Closed walks for free fermions on a ring of eight sites

Each site has one fermion mode, and the number of particles is free. Enclose the lowest eigenvalue E₀ of
  H = (−c₁†c₂ − c₁†c₈ − c₂†c₃ − c₃†c₄ − c₄†c₅ − c₅†c₆ − c₆†c₇ − c₇†c₈ + h.c.)

Bounds, including intermediate ones, are rounded outwards (lower ones down, upper ones up). Percentages come from the rounded numbers as printed.

Let T be the one-particle matrix. Filling its negative levels gives E₀ = (tr T − S)/2, with S = tr |T|. S is bounded through the traces of powers of T, which are sums over closed walks. Here tr T = 0. Applied to each site's unit vector, T, T² and T³ give
  site 1 (and 2, 3, 4, 5, 6, 7, 8, in another order): (0, −1, 0, 0, 0, 0, 0, −1), (2, 0, 1, 0, 0, 0, 1, 0), (0, −3, 0, −1, 0, −1, 0, −3)
Their squared norms add up to tr T² = 8·2 = 16, tr T⁴ = 8·6 = 48 and tr T⁶ = 8·20 = 160. By Hölder's inequality, √((tr T²)³/tr T⁴) ≤ S ≤ √(n tr T²) for n sites. That is √(16³/48) ≤ S ≤ √(8·16), or 9.2376 ≤ S ≤ 11.3138.

By the rows' sums of absolute values, every level has a size x between 0 and 2. Sum over the levels a polynomial that is nonnegative there, and whose only odd power is x:
  (x − 1)²(2 − x)(x + 4) = −x⁴ + 11x² − 18x + 8, so S ≤ (−48 + 11·16 + 8·8)/18 = 32/3 ≤ 10.6667
  (x² − 3x + 2)²(x² + 6x + 11) = x⁶ − 12x⁴ + 75x² − 108x + 44, so S ≤ (160 − 12·48 + 75·16 + 44·8)/108 = 284/27 ≤ 10.5186
  x(2x − 3)²(2 − x)(20x² + 100x + 147) = −80x⁶ + 752x⁴ − 3051x² + 2646x, so S ≥ (80·160 − 752·48 + 3051·16)/2646 ≥ 9.6447
Finally, E₀ = −S/2.

Hence −5.2593 ≤ E₀ ≤ −4.8223, a gap of 9.1% of the upper bound's depth below the spectrum's mean (at 0). Numerically (uncertified) E₀ ≈ −4.8284, so the lower bound has 99% of the slack.